Freezing one spin at a time: a lower bound for a 10-site piece of the triangular lattice in the attractive Hubbard model

The sites, with one orbital each, lie on a triangular grid:

   1   2   3
 4       5   6   7
   8           9
    10

The 12 nearest-neighbour bonds are 1–2–3, 5–6–7, 1–4, 2–5, 3–5, 3–6, 4–8, 6–9, 7–9 and 8–10. The Hamiltonian is H = −t Σ hᵢⱼ + U Σ nᵢ↑nᵢ↓, where hᵢⱼ = Σσ (c†ᵢσ cⱼσ + h.c.) hops along a bond. Here t = 1 and U = −2, so energies are in units of t.

We bound E₀, the lowest energy of this finite lattice model with eight electrons, from below using only 10×10 matrices.

Bounds are rounded outwards (lower ones down, upper ones up), unless marked “about”. Gaps and percentages come from the printed numbers.

The one-electron levels are −2.8924, −1.8003, −1.4640, −0.7063, 0.2281, 1 (three times), 1.6023 and 2.0326, so eight free electrons close a shell below a gap of 0.9344. Minimizing the one-body part and the interaction separately gives about −21.73. From above, the best determinant found gives −17.087 and a Lanczos vector of spin 0 over 44,100 determinants gives E₀ ≤ −17.651, a correlation energy of 0.564.

Every multiplet has a state with four electrons of each spin. Write H = H↑ + H↓, where H↑ has the up spins' one-body terms and half of the interaction. The down electrons don't move in H↑ (a Falicov–Kimball model), so its minimum is found by freezing them on four sites, lowering those by 1, and filling the lowest four levels. H↓ has the same minimum. There are 210 patterns, in 113 symmetry classes, and all were bounded in interval arithmetic in <0.01 s. These are the lowest eight and the highest two. A bond is cut if just one of its ends holds a frozen electron.

frozen on | equivalent patterns | bonds cut | moving electrons there | energy ≥
{1, 3, 7, 8} | 4 | 9 | 2.45 | −8.9714
{1, 2, 7, 8} | 2 | 7 | 2.36 | −8.9339
{1, 3, 6, 8} | 2 | 9 | 2.38 | −8.9279
{1, 6, 7, 8} | 2 | 8 | 2.34 | −8.9277
{1, 2, 6, 8} | 1 | 9 | 2.36 | −8.9259
{1, 4, 7, 8} | 2 | 4 | 2.27 | −8.9143
{1, 7, 8, 9} | 1 | 6 | 2.25 | −8.8913
{1, 4, 6, 8} | 1 | 6 | 2.22 | −8.8861
{3, 5, 6, 7} | 2 | 4 | 1.67 | −8.4045
{3, 5, 7, 9} | 1 | 6 | 1.62 | −8.3869

With {1, 3, 7, 8} frozen, the filled levels are −3.260, −2.327, −1.991 and −1.393, and the next is 0.108. Before rounding, the filled levels add up to the table's first energy, so E₀ ≥ 2×(−8.9714) = −17.9428. That closes 93% of the distance from −21.73 to the upper bound and leaves 52% of the correlation energy.

Nothing yet makes the frozen and the moving electrons share one density, as the two spins do at Sᶻ = 0 in any multiplet. Adding Σ wᵢ(nᵢ↑ − nᵢ↓) to H↑ and subtracting it from H↓ leaves H unchanged, and keeps the halves mirror images. A moving electron now pays wᵢ and a frozen one −wᵢ. The table gives mean densities per spin and site for the pattern above, each rounded on its own, and tuned values of w, with w₁ = 0.

equivalent sites | frozen | moving | trial state | w
1 | 1 | 0.72 | 0.58 | 0
2 | 0 | 0.27 | 0.33 | 0.26
3, 5 | 1/2 | 0.37 | 0.34 | 0.3
4 | 0 | 0.27 | 0.38 | 0.16
6 | 0 | 0.29 | 0.35 | 0.31
7, 9 | 1/2 | 0.40 | 0.37 | 0.33
8 | 1 | 0.69 | 0.54 | 0.05
10 | 0 | 0.21 | 0.40 | 0.12

lowest patterns now | bonds cut | filled levels' sum ≥ | Σw over the pattern | energy ≥
{2, 4, 6, 10} | 10 | −8.0566 | 0.85 | −8.9066
{3, 4, 7, 10} | 8 | −7.9959 | 0.91 | −8.9059
{1, 3, 7, 8} | 9 | −8.2219 | 0.68 | −8.9019
{3, 6, 7, 10} | 6 | −7.8417 | 1.06 | −8.9017
{3, 6, 7, 8} | 7 | −7.9116 | 0.99 | −8.9016
{4, 6, 7, 10} | 7 | −7.9806 | 0.92 | −8.9006

So E₀ ≥ 2×(−8.9066) = −17.8132, and the gap shrinks by 44%, to 29% of the correlation energy. For other U and electron numbers N the same steps give:

U | N | a lowest pattern at w = 0 | bonds cut | E₀ ≥ | with tuned w | E₀ ≤ (determinant)
−4 | 8 | {1, 3, 7, 8} | 9 | −23.391 | −23.297 | −21.315
0.5 | 8 | {2, 3, 5, 7} | 5 | −13.047 | −12.962 | −12.906
2 | 8 | {2, 3, 7, 10} | 7 | −11.331 | −11.144 | −10.458
4 | 8 | {3, 4, 7, 10} | 8 | −9.885 | −9.594 | −7.871
8 | 8 | {3, 4, 7, 10} | 8 | −8.338 | −7.977 | −5.442
16 | 8 | {3, 7, 9, 10} | 6 | −7.292 | −6.836 | −4.179
−2 | 2 | {6} | 4 | −6.435 | −6.298 | −6.181
−2 | 4 | {2, 6} | 7 | −10.953 | −10.751 | −10.400
−2 | 6 | {2, 6, 8} | 9 | −15.022 | −14.787 | −14.236
−2 | 10 | {1, 2, 4, 7, 10} | 6 | −19.574 | −19.351 | −18.673
−2 | 12 | {1, 2, 4, 7, 9, 10} | 6 | −20.243 | −20.051 | −19.341
−2 | 14 | {1, 2, 6, 7, 8, 9, 10} | 6 | −20.820 | −20.662 | −19.997